A rational local energy for a sum of exponentials

(a) A particle in three dimensions has H = −∇² + V with V = −12e^(−r) + e^(−2r) (ħ²/2m = 1). E₀ is its lowest energy. Bound E₀ by Barta's inequality, with a polynomial factor in the positive function, and by a trial state.
(b) As in (a), with V = −20e^(−r) + e^(−2r).
(c) As in (a), with V = −36e^(−r) + e^(−2r).

Bounds are rounded outwards (lower ones down, upper ones up). Gaps and percentages come from the rounded numbers as printed.

(a) The ground state has no node, so work among s states. On u = rψ, with u(0) = 0, H acts as −u″ + Vu. Put z = 1 − e^(−r) ∈ (0, 1), so that z′ = 1 − z and V = −11 + 10z + z².

If u > 0 and U = Hu/u, the energy of any gu is ∫u²(g′² + Ug²), so E₀ ≥ inf U.

Take u = φ = z e^(−r). Then
  u′/φ = 1/z − 2
  u″/φ = 4 − 3/z
  U = 3/z − 15 + 10z + z²
  z(U + 23/6) = 3 − 67z/6 + 10z² + z³ = z(z − 1/2)² + 11(z − 137/264)² + 239/6336 ≥ 0
so E₀ ≥ −23/6 > −3.834.

Take u = (1 + 7z/4)φ with φ = z e^(−5r/4). Then
  u′/φ = 1/z + 5/4 − 91z/16
  u″/φ = 1183z/64 − 227/16
  U = (51/16 − 1775z/64 + 37z²/2 + 7z³/4)/(1 + 7z/4)
  (4 + 7z)(U + 51/16) = 51/2 − 709z/8 + 74z² + 7z³ = 7z(z − 1/2)² + 81(z − 241/432)² + 671/2304 ≥ 0
so E₀ ≥ −51/16 > −3.188.

Upper bound, from the last function. Averaging over the normalized φ², ⟨zⁿ⁺¹⟩/⟨zⁿ⟩ = 2(n + 3)/(2n + 11), so ⟨1/z²⟩ = 63/8, ⟨1/z⟩ = 9/4, ⟨z⟩ = 6/11, ⟨z²⟩ = 48/143, ⟨z³⟩ = 32/143 and ⟨z⁴⟩ = 384/2431. Then
  norm = ⟨1 + 7z/2 + 49z²/16⟩ = 1 + 21/11 + 147/143 = 563/143
  kinetic = ⟨1/z² + 5/(2z) − 157/16 − 455z/32 + 8281z²/256⟩ = 63/8 + 45/8 − 157/16 − 1365/176 + 1911/176 = 1195/176
  potential = ⟨−11 − 57z/2 + 37z²/16 + 273z³/8 + 49z⁴/16⟩ = −11 − 171/11 + 111/143 + 84/11 + 1176/2431 = −42905/2431
and E₀ ≤ (1195/176 − 42905/2431)/(563/143) < −2.758.

So −3.188 ≤ E₀ ≤ −2.758, a gap of 15% of the binding energy. Numerically (uncertified) E₀ ≈ −2.7814. On the same scale the lower bounds −3.834 and −3.188 miss it by 38% and 15%, and the upper by 0.84%.

(b) Put z = 1 − e^(−r) ∈ (0, 1), so that z′ = 1 − z and V = −19 + 18z + z².

Take u = φ = z e^(−r). Then
  u′/φ = 1/z − 2
  u″/φ = 4 − 3/z
  U = 3/z − 23 + 18z + z²
  z(U + 33/4) = 3 − 59z/4 + 18z² + z³ = (z − 1/2)²(3 + z) + 16(z − 3/8)² ≥ 0
so E₀ ≥ −33/4 = −8.25.

Take u = (1 + 5z/2)φ with φ = z e^(−2r). Then
  u′/φ = 1/z + 2 − 10z
  u″/φ = 40z − 26
  U = (7 − 139z/2 + 46z² + 5z³/2)/(1 + 5z/2)
  (2 + 5z)(U + 178/25) = 706/25 − 517z/5 + 92z² + 5z³ = 5z(z − 3/5)² + 98(z − 263/490)² + 19/2450 ≥ 0
so E₀ ≥ −178/25 = −7.12.

Upper bound, from the last function. Averaging over the normalized φ², ⟨zⁿ⁺¹⟩/⟨zⁿ⟩ = (n + 3)/(n + 7), so ⟨1/z²⟩ = 15, ⟨1/z⟩ = 3, ⟨z⟩ = 3/7, ⟨z²⟩ = 3/14, ⟨z³⟩ = 5/42 and ⟨z⁴⟩ = 1/14. Then
  norm = ⟨1 + 5z + 25z²/4⟩ = 1 + 15/7 + 75/56 = 251/56
  kinetic = ⟨1/z² + 4/z − 16 − 40z + 100z²⟩ = 15 + 12 − 16 − 120/7 + 150/7 = 107/7
  potential = ⟨−19 − 77z − 111z²/4 + 235z³/2 + 25z⁴/4⟩ = −19 − 33 − 333/56 + 1175/84 + 25/56 = −3655/84
and E₀ ≤ (107/7 − 3655/84)/(251/56) = −4742/753 < −6.297.

So −7.120 ≤ E₀ ≤ −6.297, a gap of 13% of the binding energy. Numerically (uncertified) E₀ ≈ −6.3590. On the same scale the lower bounds −8.250 and −7.120 miss it by 30% and 12%, and the upper by 0.97%.

(c) Put z = 1 − e^(−r) ∈ (0, 1), so that z′ = 1 − z and V = −35 + 34z + z².

Take u = φ = z e^(−2r). Then
  u′/φ = 1/z − 3
  u″/φ = 9 − 5/z
  U = 5/z − 44 + 34z + z²
  z(U + 18) = 5 − 26z + 34z² + z³ = (169/5)(z − 5/13)² + z²/5 + z³ ≥ 0
so E₀ ≥ −18.

Take u = (1 + 3z)φ with φ = z e^(−5r/2). Then
  u′/φ = 1/z + 5/2 − 27z/2
  u″/φ = 243z/4 − 143/4
  U = (3/4 − 527z/4 + 103z² + 3z³)/(1 + 3z)
  (1 + 3z)(U + 803/50) = 1681/100 − 8357z/100 + 103z² + 3z³ = (z − 2/5)²(1681/16 + 3z) + 27z²/80 ≥ 0
so E₀ ≥ −803/50 = −16.06.

Upper bound, from the last function. Averaging over the normalized φ², ⟨zⁿ⁺¹⟩/⟨zⁿ⟩ = (n + 3)/(n + 8), so ⟨1/z²⟩ = 21, ⟨1/z⟩ = 7/2, ⟨z⟩ = 3/8, ⟨z²⟩ = 1/6, ⟨z³⟩ = 1/12 and ⟨z⁴⟩ = 1/22. Then
  norm = ⟨1 + 6z + 9z²⟩ = 1 + 9/4 + 3/2 = 19/4
  kinetic = ⟨1/z² + 5/z − 83/4 − 135z/2 + 729z²/4⟩ = 21 + 35/2 − 83/4 − 405/16 + 243/8 = 365/16
  potential = ⟨−35 − 176z − 110z² + 312z³ + 9z⁴⟩ = −35 − 66 − 55/3 + 26 + 9/22 = −6133/66
and E₀ ≤ (365/16 − 6133/66)/(19/4) = −37019/2508 < −14.76.

So −16.06 ≤ E₀ ≤ −14.76, a gap of 8.7% of the binding energy. Numerically (uncertified) E₀ ≈ −14.869. On the same scale the lower bounds −18.00 and −16.06 miss it by 21% and 8.0%, and the upper by 0.73%.